Octupole sum rules for the m = 0 state of planar hydrogen, and the bounds that they give

In atomic units and the continuum, H = −½∇² − 1/r in the plane, and ψ is its nodeless state with m = 0, of energy E = −2. The operator W = (x + iy)³ raises its angular momentum by 3. Let w be the weights of the normalized Wψ on the levels of H, continuum included, and ω their energies above E, in units of 2|E|. From the sums t_k = Σw/ωᵏ, bound the weight C in the continuum; and J = Σwω/(ω² + ν²), this channel's part of the response at the imaginary frequency iν with ν = 1/4. Bounds are rounded outwards. Widths are taken from the printed bounds; other table entries, intermediate steps and diagnostics use unrounded values.

With s = 2r, the reduced radial function of Wψ is g = s^(7/2) e⁻ˢ, with the moments ⟨s⁻²⟩ = 2/21, ⟨s⁻¹⟩ = 2/7, ⟨s⟩ = 4, ⟨s²⟩ = 18 and ⟨s³⟩ = 90. In its channel, K = (H − E)/(2|E|) acts as K sʲg = [(j + 3)sʲ⁻¹ − ½j(j + 6)sʲ⁻²]g. Its lowest levels are ω₁ = ½(1 − (1/7)²) = 24/49 and ω₂ = ½(1 − (1/9)²) = 40/81, and the continuum starts at ½. Since Kg = 3g/s, t₋₁ = 6/7 and t₋₂ = 6/7.

Inverse powers stay polynomial (Dalgarno–Lewis). Matching from the top power down gives K⁻¹g = (7/24 + s/4)g, K⁻²g = (581/2880 + 83s/480 + s²/20)g and K⁻³g = (66367/345600 + 9481s/57600 + 137s²/2400 + s³/120)g. So t₁ = 7/24 + 1 = 31/24, t₂ = ‖K⁻¹g‖²/‖g‖² = 49/576 + 7/12 + 9/8 = 1033/576, and likewise t₃ = 181643/69120, t₄ = 33300721/8294400 and t₅ = 6311155907/995328000. All sums to t₁₈ take 33 ms in exact arithmetic. They are moments in u = 1/ω, which lies between 0 and 49/24. Gauss's rule with k free nodes matches 2k moments, and Radau's, with one more node fixed, matches 2k + 1. If a function's next derivative keeps one sign, so does the error of either.

The continuum is u ≤ 2. Under the weights w, u has mean 31/24 and variance 1033/576 − (31/24)² = 1/8. By Cantelli, C ≥ (17/24)²/(1/8 + (17/24)²) = 289/361 ≈ 0.8005. With k = 2, the rule that has a node at 2 puts the rounded weights 0.2759 at 0.7695, 0.6510 at 1.433 and 0.0731 at 2.000. Its weight below 2, without and with that node, encloses C (Chebyshev–Markov–Stieltjes). The width is that node's weight.
k | last sum used | lower | upper | width/C
1 | t₂ | 0.80 | 1.00 | 20%
2 | t₄ | 0.926 | 1.000 | 7.4%
3 | t₆ | 0.962 | 1.000 | 3.8%
4 | t₈ | 0.976 | 1.000 | 2.4%
5 | t₁₀ | 0.982 | 1.000 | 1.8%
6 | t₁₂ | 0.984 | 1.000 | 1.6%
The closed-form spectrum gives C = 0.995612 to six digits (uncertified).

J is the integral of v/(1 + v/16) over v = u², with weights wω whose moments are t₋₁, t₁, t₃, …; these rules are its Padé approximants. The mean is t₁/t₋₁ = 217/144, and the function is concave, so J ≤ (31/24)/(1 + 217/2304) = 2976/2521 ≈ 1.181. The odd derivatives are positive, so a node at v = 0 gives a lower bound, with no use of the gap. The other node is t₃/t₁ = 181643/89280, so J ≥ (31/24)/(1 + 0.12716) ≈ 1.145.
k | last sum used | Radau | Gauss | width/J
1 | t₃ | 1.145 | 1.181 | 3.1%
2 | t₇ | 1.14864 | 1.14876 | 0.010%
3 | t₁₁ | 1.14865690 | 1.14865727 | 3.2×10⁻⁵%
The closed-form spectrum gives J = 1.14866 to six digits (uncertified).